Barta and Temple with polynomials for a quartic potential in a disc

(a) A particle in the unit disc, with ψ = 0 on the boundary, has H = −∇² + V with V = 12r⁴ (ħ²/2m = 1). E₀ is its lowest energy. Enclose E₀.
(b) As in (a), with V = 30r⁴.

Bounds are rounded outwards (lower ones down, upper ones up), the second level without V is rounded down, and energy variances are rounded up. Gaps and percentages come from the rounded numbers as printed.

(a) The ground state has no node, so work among radial states. Here ∇²ψ = ψ″ + ψ′/r, with weight r.

If ψ > 0 inside, Barta's inequality gives E₀ ≥ inf U, where U = Hψ/ψ.

For ψ = (1 − r²)(1 − r²/3) = 1 − 4r²/3 + r⁴/3, Hψ = 16/3 − 16r²/3 + 12r⁴ − 16r⁶ + 4r⁸, and
  (3 − r²)(U − 16/3) = 16r²/3 + 36r⁴ − 12r⁶ = r⁴(36 − 12r²) + 16r²/3 ≥ 0
so E₀ ≥ 16/3 > 5.33333.

For ψ = (1 − r²)(1 − 3r²/4 + r⁴/4) = 1 − 7r²/4 + r⁴ − r⁶/4, Hψ = 7 − 16r² + 21r⁴ − 21r⁶ + 12r⁸ − 3r¹⁰, and
  (4 − 3r² + r⁴)(U − 97/15) = 32/15 − 83r²/5 + 623r⁴/15 − 36r⁶ + 12r⁸ = 12(r⁴ − 3r²/2 + 3/8)² + (83/15)(r² − 93/332)² + 29/2490 ≥ 0
so E₀ ≥ 97/15 > 6.46666.

Without V the second level of this sector is j² > 30, with j the second zero of the Bessel function of order 0. As
  V = 12r⁴ ≥ 0
H's second level is E₁ ≥ 30 = ρ. If E₁ ≥ ρ, then (H − E₀)(H − ρ) ≥ 0, so a state of mean energy η < ρ and variance σ² gives Temple's bounds η − σ²/(ρ − η) ≤ E₀ ≤ η.

For ψ = 1 − 7r²/4 + r⁴ − r⁶/4, (H − 7)ψ = −15r²/4 + 14r⁴ − 77r⁶/4 + 12r⁸ − 3r¹⁰. Averaging over the normalized measure, ⟨rⁿ⟩ = 2/(n + 2). Then
  ‖ψ‖² = ⟨1 − 7r²/2 + 81r⁴/16 − 4r⁶ + 15r⁸/8 − r¹⁰/2 + r¹²/16⟩ = 1 − 7/4 + 27/16 − 1 + 3/8 − 1/12 + 1/112 = 5/21
  (ψ, (H − 7)ψ) = ⟨−15r²/4 + 329r⁴/16 − 95r⁶/2 + 485r⁸/8 − 187r¹⁰/4 + 353r¹²/16 − 6r¹⁴ + 3r¹⁶/4⟩ = −15/8 + 329/48 − 95/8 + 97/8 − 187/24 + 353/112 − 3/4 + 1/12 = −13/168
  ‖(H − 7)ψ‖² = ⟨225r⁴/16 − 105r⁶ + 2723r⁸/8 − 629r¹⁰ + 11665r¹²/16 − 546r¹⁴ + 519r¹⁶/2 − 72r¹⁸ + 9r²⁰⟩ = 75/16 − 105/4 + 2723/40 − 629/6 + 11665/112 − 273/4 + 173/6 − 36/5 + 9/11 = 5/154
so η = 7 + (−13/168)/(5/21) = 267/40 and σ² = (5/154)/(5/21) − (13/40)² = 541/17600. Thus E₀ ≥ 267/40 − (541/17600)/(30 − 267/40) = 68492/10263 > 6.67368.

So 6.67368 ≤ E₀ ≤ 6.67500, a gap of 0.023% of the kinetic energy (5.84). Numerically (uncertified) E₀ ≈ 6.674411. On the same scale the lower bounds 5.33333, 6.46666 and 6.67368 miss it by 23%, 3.6% and 0.013%, and the upper by 0.010%.

(b) For ψ = (1 − r²)(1 − r²/3) = 1 − 4r²/3 + r⁴/3, Hψ = 16/3 − 16r²/3 + 30r⁴ − 40r⁶ + 10r⁸, and
  (3 − r²)(U − 16/3) = 16r²/3 + 90r⁴ − 30r⁶ = r⁴(90 − 30r²) + 16r²/3 ≥ 0
so E₀ ≥ 16/3 > 5.3333.

For ψ = (1 − r²)(1 − r² + 2r⁴/5) = 1 − 2r² + 7r⁴/5 − 2r⁶/5, Hψ = 8 − 112r²/5 + 222r⁴/5 − 60r⁶ + 42r⁸ − 12r¹⁰, and
  (5 − 5r² + 2r⁴)(U − 186/25) = 14/5 − 174r²/5 + 3378r⁴/25 − 150r⁶ + 60r⁸ = 60(r⁴ − 5r²/4 + 1/5)² + (72/5)(r² − 1/6)² + 297r⁴/100 ≥ 0
so E₀ ≥ 186/25 = 7.44.

As
  V = 30r⁴ ≥ 0
H's second level is E₁ ≥ 30 = ρ.

For ψ = 1 − 2r² + 11r⁴/8 − 3r⁶/8, (H − 8)ψ = −6r² + 65r⁴/2 − 57r⁶ + 165r⁸/4 − 45r¹⁰/4. Averaging over the normalized measure, ⟨rⁿ⟩ = 2/(n + 2). Then
  ‖ψ‖² = ⟨1 − 4r² + 27r⁴/4 − 25r⁶/4 + 217r⁸/64 − 33r¹⁰/32 + 9r¹²/64⟩ = 1 − 2 + 9/4 − 25/16 + 217/320 − 11/64 + 9/448 = 479/2240
  (ψ, (H − 8)ψ) = ⟨−6r² + 89r⁴/2 − 521r⁶/4 + 3235r⁸/16 − 2949r¹⁰/16 + 3219r¹²/32 − 495r¹⁴/16 + 135r¹⁶/32⟩ = −3 + 89/6 − 521/16 + 647/16 − 983/32 + 3219/224 − 495/128 + 15/32 = −103/2688
  ‖(H − 8)ψ‖² = ⟨36r⁴ − 390r⁶ + 6961r⁸/4 − 4200r¹⁰ + 24261r¹²/4 − 21735r¹⁴/4 + 47745r¹⁶/16 − 7425r¹⁸/8 + 2025r²⁰/16⟩ = 12 − 195/2 + 6961/20 − 700 + 24261/28 − 21735/32 + 5305/16 − 1485/16 + 2025/176 = 631/12320
so η = 8 + (−103/2688)/(479/2240) = 22477/2874 and σ² = (631/12320)/(479/2240) − (515/2874)² < 0.208. Thus E₀ ≥ 22477/2874 − 0.208/(30 − 22477/2874) > 7.8114.

So 7.8114 ≤ E₀ ≤ 7.8209, a gap of 0.16% of the kinetic energy (6.07). Numerically (uncertified) E₀ ≈ 7.81809. On the same scale the lower bounds 5.3333, 7.4400 and 7.8114 miss it by 41%, 6.2% and 0.11%, and the upper by 0.046%.